Temple's bound for LiH₆⁸⁺ as a piece of the triangular lattice

Nuclei 1–7, of charges 3, 1, 1, 1, 1, 1, 1, are fixed in the xy plane at (0,1), (0,3), (1,0), (1,2), (2,1), (3,2) and (5,2), with x in units of 0.6 and y in units of 0.6√3. An electron in ℝ³, at distances r₁, …, r₇ from them, has H = −½Δ − 3/r₁ − 1/r₂ − … − 1/r₇ in atomic units. We enclose its ground energy E from a trial function's mean ⟨H⟩ and variance σ².

Bounds are rounded outwards (lower ones down, upper ones up), and gaps come from the printed numbers. Each basis's ⟨H⟩ and Eckart's numerator are rounded up, and ρ and Eckart's denominator down.

The point group is Cs, and no two sites are equivalent. The distances, which the sums use unrounded, are
site | to 1 | to 2 | to 3 | to 4 | to 5 | to 6 | to 7 | others' charge/distance, summed | ⟨H⟩ in its 1s orbital
1 | 0 | 2.08 | 1.2 | 1.2 | 1.2 | 2.08 | 3.17 | 3.78 | −8.27
2 | 2.08 | 0 | 3.17 | 1.2 | 2.4 | 2.08 | 3.17 | 3.80 | −4.03
3 | 1.2 | 3.17 | 0 | 2.08 | 1.2 | 2.4 | 3.17 | 4.86 | −4.66
4 | 1.2 | 1.2 | 2.08 | 0 | 1.2 | 1.2 | 2.4 | 5.90 | −5.37
5 | 1.2 | 2.4 | 1.2 | 1.2 | 0 | 1.2 | 2.08 | 5.90 | −5.37
6 | 2.08 | 2.08 | 2.4 | 1.2 | 1.2 | 0 | 1.2 | 4.84 | −4.74
7 | 3.17 | 3.17 | 3.17 | 2.4 | 2.08 | 1.2 | 0 | 3.31 | −3.59

The ground state has no node, so the group leaves it unchanged, and all trial functions below are invariant too. If ρ is at most the next level of that symmetry, then ⟨(H−E)(H−ρ)⟩ ≥ 0, so E ≥ ⟨H⟩ − σ²/(ρ − ⟨H⟩) once ⟨H⟩ < ρ. Birman–Schwinger with N Sturmian shells on each of the 7 sites and a bounded tail certifies these floors under the first three such levels:
N | lowest | second | third | time
2 | −12.6 | −7.56 | −7.15 | 30 ms
4 | −9.42 | −6.12 | −5.41 | 40 ms
6 | −8.74 | −5.92 | −5.19 | 0.1 s
8 | −8.54 | −5.86 | −5.16 | 0.7 s
9 | −8.487 | −5.837 | −5.147 | 1.4 s
So take ρ = −5.84.

As a first trial function u, add up
3e^(−r₁²) + 10e^(−8r₁²).
With T = −½Δ and V = T − H, normalized u has ⟨T⟩ = 4.23, ⟨V⟩ = 12.22, ‖Tu‖² = 59.3, 2⟨Tu,Vu⟩ = 178.6 and ⟨V²⟩ = 211.2. So ⟨H⟩ is in [−8.00, −7.99] and σ² = ‖Hu‖² − ⟨H⟩² ≈ 59.3 − 178.6 + 211.2 − 63.9, from unrounded integrals, is at most 28.1, which gives E ≥ −8.00 − 28.1/2.15 ≥ −21.1.

Now give each site Gaussians with exponents 0.2×2.5ʲ, j = 0–31 for s, 1–10 for p, 1–6 for d and 2–4 for f, and keep their combinations of that symmetry; the interval integrals take 23 s. Temple uses the Ritz vector, and Lehmann's bound is Temple's maximized over the basis, which grows in j or in angular momentum, whichever gives the smaller σ². The split is the percentage of σ² within 0.04 of a site, from 0.04 to 0.4, and beyond 0.4 (uncertified).
basis | size | ⟨H⟩ | σ² ≤ | split | Temple | Lehmann | its gap/(−E)
s, j≤3 | 28 | −7.915 | 19.2 | 38/53/9 | −17.17 | −11.39 | 42%
s, j≤6 | 49 | −8.314 | 14.9 | 85/13/2 | −14.34 | −10.22 | 23%
s, j≤10 | 77 | −8.327 | 3.20 | 91/3/6 | −9.62 | −9.19 | 10%
s, j≤15 | 112 | −8.327 | 0.569 | 54/10/36 | −8.56 | −8.55 | 2.7%
s, j≤20 | 147 | −8.3272 | 0.296 | 11/20/69 | −8.447 | −8.419 | 1.1%
sp, j≤20 | 287 | −8.3626 | 0.0523 | 63/10/27 | −8.384 | −8.381 | 0.22%
sp, j≤25 | 322 | −8.36262 | 0.0243 | 20/21/59 | −8.3723 | −8.3698 | 0.086%
spd, j≤25 | 448 | −8.36350 | 0.00440 | 74/7/19 | −8.3653 | −8.3651 | 0.019%
spd, j≤31 | 490 | −8.363507 | 0.00153 | 24/21/55 | −8.36412 | −8.36394 | 0.0052%
spdf, j≤31 | 574 | −8.363532 | 0.000451 | 49/13/38 | −8.36372 | −8.36369 | 0.0019%
In the last row Temple's bound is 0.000451/2.52 ≈ 0.00018 under ⟨H⟩, and beats the Sturmian floor −8.487.

Raising the top exponent from 1907 to 186265 divides σ² by 5.6 and lifts Temple's bound by 1.1, while the unrounded ⟨H⟩ moves by 6×10⁻⁵. A missing cusp costs variance in proportion to (charge × ψ)² at the site. The best ψ has |ψ| = 2.8 at {1}, |ψ| = 0.013 at {2}, |ψ| = 0.14 at {3}, |ψ| = 0.20 at {4}, |ψ| = 0.22 at {5}, |ψ| = 0.029 at {6} and |ψ| = 0.0012 at {7}, which, counting every site, predicts shares of 100%, <1%, <1%, <1%, <1%, <1% and <1%; within 0.04 of the sites, the row s, j≤10 has 100%, <1%, <1%, <1%, <1%, <1% and <1%. In the row s, j≤6, Lehmann's vector cuts Temple's error, measured from −8.363532, 3.2-fold although only 33% of it is the wanted state; 63% is the last row's second Ritz state, at −5.80.

Leaving out some of the 574 functions moves the two unrounded bounds as follows:
left out | ⟨H⟩ rises by | Lehmann falls by
j>10 | 5.7×10⁻⁵ | 0.30
exponents up to 0.5 | 0.00017 | 0.00047
p | 0.0020 | 0.012
d | 0.00072 | 0.0040
f | 2.5×10⁻⁵ | 0.00024
those on {1} | 0.77 | 0.56
those on {2} | 5.9×10⁻⁶ | 6.0×10⁻⁵
those on {3} | 0.00063 | 0.0062
those on {4} | 0.0014 | 0.0033
those on {5} | 0.0015 | 0.0040
those on {6} | 2.5×10⁻⁵ | 0.00011
those on {7} | 2.4×10⁻⁷ | 1.5×10⁻⁶

With ρ = −7.56 from N = 2, Temple's last gap would be 0.00056 in place of 0.00018. Lehmann's method with two levels under ρ = −5.15 gives E ≥ −8.36366. Its floor for the second level of this symmetry, with the second Ritz value, puts that level in [−5.80147, −5.80121], which is [2.56206, 2.56245] above E. By Eckart's inequality, at most (⟨H⟩ − E)/(ρ − E) ≤ 0.00013/2.52 ≤ 5.2×10⁻⁵ of the last Ritz vector's squared norm lies outside the true state. Altogether −8.36366 ≤ E ≤ −8.363532.